Five s and d bosons between the U(5), O(6) and SU(3) limits: the lowest L = 0 level

In the interacting boson model of a nucleus, five bosons occupy one s and five d states. With n_d the number of d bosons, d̃_m = (−1)^m d_(−m) and T_k = [d† × d̃] coupled to rank k,
H = 25 n_d − Q·Q + n_d², Q = d†s + s†d̃ − 0.8 (√7/2) T₂,
in units of the quadrupole strength. Bound E, the lowest energy with angular momentum L = 0.

After allowing for any numerical error, bounds are rounded outwards (lower ones down, upper ones up), and gaps come from the printed numbers. In the pair matrices, diagonal elements are rounded down, and the others away from zero.

Q = 0.2 Q′ + 0.8 Q″ mixes generators of O(6) and SU(3), so Q·Q = 0.2 Q′·Q′ + 0.8 Q″·Q″ − 0.28 T₂·T₂. In the labels σ of O(6) and τ of O(5), Q′·Q′ = σ(σ + 4) − τ(τ + 3), while Q″·Q″ = C/2 − 3L(L + 1)/8 with the SU(3) Casimir C = λ² + μ² + λμ + 3λ + 3μ, and T₂·T₂ = [4n_d(n_d + 5) − 4τ(τ + 3) + L(L + 1)]/14. So at L = 0, H = f − 0.2 σ(σ + 4) − 0.4 C, with f = 25.4 n_d + 1.08 n_d² + 0.12 τ(τ + 3), and E is at least the sum of the parts' minima. This L allows τ = 0, 3 with n_d = τ, τ + 2, …, and f is least at n_d = 0, τ = 0. With σ ≤ 5 and C ≤ 10·13 (at λ = 10, μ = 0), E ≥ 0 − 9 − 52 ≥ −61.00. The first two parts both conserve τ, and together are tridiagonal in n_d, since σ(σ + 4) = 5·9 − P†P with P = d̃·d̃ − s². At τ = 0 the diagonal is (−5, 49.32, 115.48) and the off-diagonal −0.2·(√200, √168), with no eigenvalue below −5.15. Next, τ = 3 has none below 79.45. So E ≥ −5.15 − 52 ≥ −57.15.

H is also a sum over 10 pairs, once one-body terms are shared among 4 partners. On the pair states (s², d²) of spin 0, (sd, d²) of spin 2 and d² of spin 4, the pair Hamiltonian, rounded so that its lowest eigenvalues can only fall, is [−2.5, −4.4722; −4.4722, 11.7], [2.72, 2.9934; 2.9934, 14.42] and 13.3, with lowest eigenvalues ≥ −3.7912, 1.9986 and 13.3. So E ≥ 10·(−3.7912) ≥ −37.92. Fixing ⟨L·L⟩ = 0 gives −32.05. That optimum is no state, since its unrounded moments give ⟨T₃·T₃⟩ ≈ −0.32.

Squares of one-body operators can't be negative, so they can be subtracted from H first, as can any multiple of L·L, which vanishes in this sector. The best choice, rounded, is O₁†·O₁ + 1.3517 L·L, with O₁ = −0.271 d†s + 1.589 s†d̃ + 0.241 (√7/2) T₂. The pair matrices become [−2.6837, −2.5464; −2.5464, 22.3487], [−2.6544, 2.3991; 2.3991, 17.2053] and −2.9401, with lowest eigenvalues ≥ −2.9402, −2.9402 and −2.9401. So E ≥ 10·(−2.9402) ≥ −29.41. Unrounded, the bound is −29.41. Reoptimized, it falls to −30.35 without the squares of rank 2, while any other one kind can be left out to these digits.

The lowest L = 0 states of the three symmetry limits, and diagonalization (30 states), give upper bounds. The relaxations' moments are uncertified.
source | bound on E | ⟨n_d⟩ | ⟨n_d²⟩ | ⟨Q·Q⟩
U(5) vibrator | ≤ −24.99 | 0 | 0 | 25.00
O(6) γ-soft rotor | ≤ −3.05 | 1.67 | 4.33 | 49.05
SU(3) rotor | ≤ 26.54 | 2.96 | 10.16 | 57.69
diagonalization | ≤ −29.32 | 0.18 | 0.38 | 34.27
with squares (40 ms) | ≥ −29.41 | 0.19 | 0.41 | 34.57
pairs and L·L (20 ms) | ≥ −32.05 | 0.22 | 1.08 | 38.51
So −29.41 ≤ E ≤ −29.32. Relative to the quadrupole energy 34.27, the gaps are 92% for the separate Casimirs, 81% for the tridiagonal bound, 8.0% for pairs with ⟨L·L⟩ fixed and 0.26% with squares.

Two lower bounds and the upper bound, for even L up to 8:
L | tridiagonal | with squares | E ≤
0 | −57.15 | −29.41 | −29.32
2 | −29.84 | −21.24 | −8.80
4 | 2.85 | −1.83 | 17.64
6 | 40.89 | 30.97 | 50.15
8 | 84.28 | 75.98 | 88.63
E(2) − E(0) lies between 8.08 and 20.61, and the ratio [E(4) − E(0)]/[E(2) − E(0)] between 1.56 and 5.82.